The order of the low levels of CH₂⁶⁺ (isosceles triangle with apex angle 30°, R = 1 bohr)

Two electrons move in the continuum around fixed nuclei: H(1) and H(2) are each a distance R from C, at an angle of 30°, where R = 1. In atomic units Ĥ = h₁ + h₂ + 1/r₁₂, with h = −∇²/2 − 1/r_H(1) − 6/r_C − 1/r_H(2). Energies omit the nuclear repulsion, 1/0.5176 + 2·6/1 ≈ 13.932. The point group is C2v, with H(1) at (0, 0.26, −0.72), C at (0, 0, 0.24) and H(2) at (0, −0.26, −0.72). Levels are numbered 1¹A₁, 2¹A₁, … in each sector. How much of their order can be proved?

Bounds are rounded outwards (lower ones down, upper ones up). Gaps come from the printed numbers.

The states of h below −2.6 are counted by the eigenvalues above 1 of its Birman–Schwinger kernel. Expanding that in 1518 Sturmians, with a bound on the rest, shows that eigenvalue number 15 is at most 0.926, so there are only 14: 7×a₁ + 3×b₂ + 3×b₁ + a₂. Gaussian orbitals |i⟩ approximate those, and 7×a₁ + 4×b₂ + 3×b₁ + a₂ more allow for correlation. Bounds on their residuals prove h ≥ Σ eᵢ|i⟩⟨i| − 2.6(1 − P), where P projects on all 29. These are the main ones used below, with their radius about the centre of charge, their mean inverse distance from each kind of centre (which shows where they sit) and their e:

orbital | √⟨r²⟩ | ⟨1/r_H(1)⟩ | ⟨1/r_C⟩ | e
1a₁ | 0.372 | 1.01 | 6.00 | −20.009
2a₁ | 0.797 | 1.85 | 1.47 | −7.696
1b₂ | 0.867 | 0.98 | 1.55 | −6.335
1b₁ | 0.869 | 0.93 | 1.56 | −6.268
3a₁ | 1.1 | 0.68 | 1.57 | −5.822
4a₁ | 1.3 | 1.25 | 1.08 | −4.097
2b₂ | 1.4 | 1.01 | 0.89 | −3.689
2b₁ | 1.5 | 0.88 | 0.85 | −3.551
5a₁ | 1.8 | 0.80 | 0.75 | −3.414

Without repulsion a configuration has its bare energy, the sum of its e. A state with an electron outside P is only known to lie above −20.009 − 2.6 = −22.609, a ceiling on every bound from these orbitals. Bazley's projection restores part of the repulsion: by Cauchy–Schwarz, 1/r₁₂ is at least the operator that is (Q r₁₂ Q)⁻¹ on a set Q of configurations and 0 elsewhere, so that replacement lowers every level. Here Q holds all 841 products, and the true Ĥ in the same space gives upper bounds (9.0 s). Each gap is relative to the level's distance below the one-electron ion at −20.007.

level | leading configuration (uncertified) | its bare energy | lower | upper | gap
1¹A₁ | (1a₁)² 99% | −20.009 − 20.009 = −40.018 | −36.675 | −36.416 | 1.6%
1³A₁ | 1a₁ 2a₁ 98% | −20.009 − 7.696 = −27.705 | −26.503 | −26.491 | 0.19%
2¹A₁ | 1a₁ 2a₁ 97% | −20.009 − 7.696 = −27.705 | −26.362 | −26.321 | 0.65%
1³B₂ | 1a₁ 1b₂ 98% | −20.009 − 6.335 = −26.344 | −25.027 | −25.013 | 0.28%
1³B₁ | 1a₁ 1b₁ 98% | −20.009 − 6.268 = −26.277 | −24.953 | −24.936 | 0.34%
1¹B₂ | 1a₁ 1b₂ 96% | −20.009 − 6.335 = −26.344 | −24.904 | −24.865 | 0.80%
1¹B₁ | 1a₁ 1b₁ 96% | −20.009 − 6.268 = −26.277 | −24.827 | −24.784 | 0.90%
2³A₁ | 1a₁ 3a₁ 98% | −20.009 − 5.822 = −25.831 | −24.636 | −24.622 | 0.30%
3¹A₁ | 1a₁ 3a₁ 96% | −20.009 − 5.822 = −25.831 | −24.476 | −24.429 | 1.1%
3³A₁ | 1a₁ 4a₁ 97% | −20.009 − 4.097 = −24.106 | −23.190 | −23.152 | 1.2%
4¹A₁ | 1a₁ 4a₁ 96% | −20.009 − 4.097 = −24.106 | −23.121 | −23.058 | 2.1%
2³B₂ | 1a₁ 2b₂ 99% | −20.009 − 3.689 = −23.698 | −22.887 | −22.845 | 1.5%
2¹B₂ | 1a₁ 2b₂ 97% | −20.009 − 3.689 = −23.698 | −22.866 | −22.816 | 1.8%
2³B₁ | 1a₁ 2b₁ 99% | −20.009 − 3.551 = −23.560 | −22.784 | −22.736 | 1.8%
2¹B₁ | 1a₁ 2b₁ 98% | −20.009 − 3.551 = −23.560 | −22.766 | −22.709 | 2.1%
4³A₁ | 1a₁ 5a₁ 98% | −20.009 − 3.414 = −23.423 | −22.759 | −22.730 | 1.1%
5¹A₁ | 1a₁ 5a₁ 98% | −20.009 − 3.414 = −23.423 | −22.738 | −22.699 | 1.4%

The same calculation puts every other level at −22.609 or above, so exactly 9·1 + 8·3 = 33 states lie lower, counting each level's spin and spatial degeneracy. The proved order is 1¹A₁ < 1³A₁ < 2¹A₁ < 1³B₂ < 1³B₁ < 1¹B₂ < 1¹B₁ < 2³A₁ < 3¹A₁ < 3³A₁ < 4¹A₁ < {2³B₂, 2¹B₂} < {2³B₁, 2¹B₁, 4³A₁, 5¹A₁}, with overlapping enclosures in braces. Repulsion puts 1³B₁ below 1¹B₂, although 1a₁ 1b₁ starts 0.067 above 1a₁ 1b₂.

Separate Temple–Lehmann bounds with correlated Gaussians narrow 1¹A₁ to [−36.4255828, −36.4255688], 1³A₁ to [−26.492555, −26.492276] and 1³B₂ to [−25.01590, −25.01436].

Where one configuration makes up at least half of both a triplet and a singlet of the same symmetry, the best of these enclosures test Hund's rule. The means are those of the pure configuration in each spin:

configuration | levels | ⟨r₁₂⟩ | ⟨1/r₁₂⟩ | singlet − triplet | lower level
1a₁ 2a₁ | 1³A₁, 2¹A₁ | 0.933, 0.900 | 1.26, 1.47 | [0.130276, 0.171555] | triplet
1a₁ 1b₂ | 1³B₂, 1¹B₂ | 0.864, 0.816 | 1.39, 1.61 | [0.11036, 0.15090] | triplet
1a₁ 1b₁ | 1³B₁, 1¹B₁ | 0.859, 0.810 | 1.40, 1.63 | [0.109, 0.169] | triplet
1a₁ 3a₁ | 2³A₁, 3¹A₁ | 0.951, 0.924 | 1.26, 1.52 | [0.146, 0.207] | triplet
1a₁ 4a₁ | 3³A₁, 4¹A₁ | 1.30, 1.29 | 0.975, 1.09 | [0.031, 0.132] | triplet
1a₁ 2b₂ | 2³B₂, 2¹B₂ | 1.40, 1.39 | 0.861, 0.896 | [−0.021, 0.071] | undecided
1a₁ 2b₁ | 2³B₁, 2¹B₁ | 1.45, 1.45 | 0.828, 0.859 | [−0.030, 0.075] | undecided
1a₁ 5a₁ | 4³A₁, 5¹A₁ | 1.73, 1.73 | 0.702, 0.740 | [−0.008, 0.060] | undecided